Gap of the spin-3/2 XXZ ferromagnet with kinks

An infinite spin-3/2 chain has H = Σhᵢ, with h = 9/4 − SᶻSᶻ′ − (4/5)(SˣSˣ′ + SʸSʸ′) + (9/10)(Sᶻ − Sᶻ′), where the prime marks the right site. Bound Δ, the infimum of the positive spectrum above the two polarized states and the kinks from down on the left to up on the right.

All bounds are rounded outwards (lower ones down, upper ones up). The percentage width comes from the printed bounds, as does the percentage after “more than”, which is rounded up.

Count Sᶻ + 3/2 particles on each site. A diagonal similarity turns −H into a Markov generator. A particle hops from a site with a to a neighbour with b at rate u(a)v(b) times 4/5 to the right and 1/5 to the left, where u(1…3) = 1, 2, 3 and v(0…2) = 3, 2, 1. By occupations, minus the generator has these nonzero blocks on one bond:
01 10 (and 1 more with this spectrum): [[3,−3], [−12,12]]/5, eigenvalues 0, 3
02 11 20 (and 1 more with this spectrum): [[6,−6,0], [−8,10,−2], [0,−24,24]]/5, characteristic polynomial x(25x² − 200x + 348), eigenvalues 0, (20 − 2√13)/5, (20 + 2√13)/5
03 12 21 30: [[9,−9,0,0], [−4,8,−4,0], [0,−16,17,−1], [0,0,−36,36]]/5, characteristic polynomial x(5x − 21)(5x² − 49x + 84), eigenvalues 0, (49 − √721)/10, 21/5, (49 + √721)/10
The largest eigenvalue of any block is at most 38/5. The slowest blocks on two bonds are
001 010 100 (and 1 more with this spectrum): [[3,−3,0], [−12,15,−3], [0,−12,12]]/5, eigenvalues 0, 9/5, 21/5
002 011 020 101 110 200 (and 1 more with this spectrum): [[6,−6,0,0,0,0], [−8,13,−2,−3,0,0], [0,−24,30,0,−6,0], [0,−12,0,15,−3,0], [0,0,−8,−12,22,−2], [0,0,0,0,−24,24]]/5, eigenvalues 0, 1.65, 3.31, 3.98, 5.54, …
3 particles (and 1 more with this spectrum): eigenvalues 0, 1.54, 2.79, 3.77, 4.39, …
4 particles (and 1 more with this spectrum): eigenvalues 0, 1.57, 3.19, 3.53, 4.97, …

Upper bounds. A lone particle or hole has the band w(1 − (4/5)cos k), with w = 3, so Δ ≤ 3/5. A kink's sector has exactly one zero mode, so by min–max the second level of any truncation is at least Δ. The configurations …00133…, …001033…, …002233…, …0010033…, …0011233…, …003133…, …0023233… give [[9,−3,−6,0,0,0,0], [−12,24,0,−3,−9,0,0], [−8,0,19,0,−6,−2,−3], [0,−12,0,24,0,0,0], [0,−4,−8,0,24,0,0], [0,0,−24,0,0,39,0], [0,0,−12,0,0,0,24]]/5, whose lowest level is about 0.426 and whose second is at most 3.00. A droplet, a few particles in the empty chain or holes in the full one, has no zero mode, so its first level counts. It is taken up to translation, at k = 0. Keeping more and more configurations, and leaving out sectors that repeat a last bound:
sector of | configurations kept | Δ ≤ | seconds, including any abandoned larger truncations
…0033… | 5, 22, 198 | 2.58, 1.70, 0.876 | 0.7
…00133… | 7, 27, 232 | 3.00, 1.68, 0.851 | 0.7
…00200… | 3, 5, 9, 15, 31 | 1.81, 1.38, 1.23, 1.20, 1.19 | 0.05
…00300… | 6, 15, 45, 120, 496 | 3.02, 2.11, 1.82, 1.76, 1.75 | 0.9
…003100… | 10, 31, 122, 441 | 4.25, 2.94, 2.41, 2.29 | 1

Lower bounds. Let εₘ be the least nonzero level of m consecutive terms with open ends. Terms more than 1 apart commute, so their products are ≥ 0, and ‖h‖ ≤ 38/5. Squaring the block and adding its translates, as Knabe did, then gives Δ ≥ (mεₘ − 38/5)/(m − 1), which no length below makes positive. More flexibly, a semidefinite program makes Σᵢⱼhᵢhⱼ/(m − |i − j|) − γΣhᵢ/m + Y⊗1 − 1⊗Y ≥ 0 on the block, where Y acts on the excited states of m − 1 terms, within each class of strings that they connect. Over all translates Y cancels and only distant products are missing, so H² ≥ γH and Δ ≥ γ.
m | largest matrix | εₘ ≥ | particles in it | unknowns in Y | γ | seconds
2 | 12 | 1.543 | 3 | 14 | 0.5914 | 0.05
3 | 44 | 1.149 | 6 | 258 | 0.5942 | 0.2
4 | 155 | 0.9610 | 6 | 3918 | 0.5944 | 18
5 | 580 | 0.8452 | 9 | – | not run | 1

What mattered at m = 3. Each version of that inequality is limited by a worst block state (uncertified), whose products at distance 0, 1, … add up to about the best γ, in units of its energy. With Y = 0 it has 26, 48, 26% of its energy on successive terms (averaged over degenerate states), whereas Y forces equal shares.
version | % of its energy in the leading parts of h, by particles n on the bond | products by distance | γ
Y = 0 | n = 1: 23, n = 5: 23, n = 3: 22, n = 2: 16, the rest: 16 | 2.745, −2.319, 0.0001 | 0.426
no products beyond distance 1 | n = 1: 41, n = 5: 41, n = 3: 6, n = 2: 6, the rest: 6 | 2.917, −2.322 | 0.5940
full | n = 1: 41, n = 5: 41, n = 3: 6, n = 2: 6, the rest: 6 | 2.918, −2.324, 0.0001 | 0.5942

So 0.5944 ≤ Δ ≤ 3/5, a width of 0.93% of the upper bound. No kink or droplet has a positive level more than 0.94% below the lower of the lone particle's and hole's bands.